Sturm sequences for a spin-1 condensate of 16 atoms

Three boson modes hold 16 atoms with n₊ = n₋, and H = Un₀n₊ + δn₊ + g(a₊†a₋†a₀² + h.c.). Enclose the two lowest levels E₀ and E₁ for
  (a) U = 3, δ = 8, g = 1
  (b) U = 3, δ = 2, g = 1
  (c) U = 2, δ = −1, g = 3

Bounds are rounded outwards (lower ones down, upper ones up), and square roots are rounded up. Percentages come from the rounded numbers as printed, and are rounded up.

(a) In the states with n₊ = k, for k = 0 to 8, H is tridiagonal, and the squared element from k to k + 1 is cₖ = g²(k + 1)²(16 − 2k)(15 − 2k). The diagonal is d = (0, 50, 88, 114, 128, 130, 120, 98, 64), and c = (240, 728, 1188, 1440, 1400, 1080, 588, 128). With √c ≤ (15.5, 27, 34.5, 38, 37.5, 32.9, 24.3, 11.4), Gershgorin gives E₀ ≥ −15.5. Gaussian elimination writes H − E as a sum of squares, weighted by the pivots q₀ = d₀ − E and qₖ₊₁ = dₖ₊₁ − E − cₖ/qₖ. By Sylvester's law of inertia, as many are negative as there are levels below E. They are exact fractions, shown rounded:
E | pivots (rounded) | levels below E
−6 | 6.00, 16.00, 48.50, 95.51, 118.92, 124.23, 117.31, 98.99, 68.71 | 0
−5 | 5.00, 7.00, −11.00, 227.00, 126.66, 123.95, 116.29, 97.94, 67.69 | 1
34 | −34.00, 23.06, 22.43, 27.03, 40.73, 61.63, 68.48, 55.41, 27.69 | 1
35 | −35.00, 21.86, 19.69, 18.67, 15.89, 6.87, −72.28, 71.13, 27.20 | 2
So −6 < E₀ < −5 and 34 < E₁ < 35. E₁ − E₀ is 40 to within 2.5%.

(b) The diagonal is d = (0, 44, 76, 96, 104, 100, 84, 56, 16), and c = (240, 728, 1188, 1440, 1400, 1080, 588, 128). With √c ≤ (15.5, 27, 34.5, 38, 37.5, 32.9, 24.3, 11.4), Gershgorin gives E₀ ≥ −15.5.
E | pivots (rounded) | levels below E
−6.1 | 6.10, 10.76, 14.42, 19.69, 36.96, 68.22, 74.27, 54.18, 19.74 | 0
−6 | 6.00, 10.00, 9.20, −27.13, 163.08, 97.42, 78.91, 54.55, 19.65 | 1
12.1 | −12.10, 51.73, 49.83, 60.06, 67.92, 67.29, 55.85, 33.37, 0.06 | 1
12.2 | −12.20, 51.47, 49.66, 59.88, 67.75, 67.14, 55.71, 33.25, −0.05 | 2
So −6.1 < E₀ < −6 and 12.1 < E₁ < 12.2. E₁ − E₀ is 18.2 to within 0.6%.

(c) The diagonal is d = (0, 27, 46, 57, 60, 55, 42, 21, −8), and c = (2160, 6552, 10692, 12960, 12600, 9720, 5292, 1152). With √c ≤ (46.5, 81, 103.5, 113.9, 112.3, 98.6, 72.8, 34), Gershgorin gives E₀ ≥ −166.2.
E | pivots (rounded) | levels below E
−142 | 142.00, 153.79, 145.40, 125.46, 98.70, 69.34, 43.83, 42.26, 106.74 | 0
−141 | 141.00, 152.68, 144.09, 123.79, 96.31, 65.17, 33.86, 5.71, −68.90 | 1
−90 | 90.00, 93.00, 65.55, −16.12, 954.16, 131.79, 58.25, 20.15, 24.82 | 1
−89 | 89.00, 91.73, 63.57, −22.18, 733.21, 126.82, 54.35, 12.64, −10.16 | 2
So −142 < E₀ < −141 and −90 < E₁ < −89. E₁ − E₀ is 52 to within 2.0%.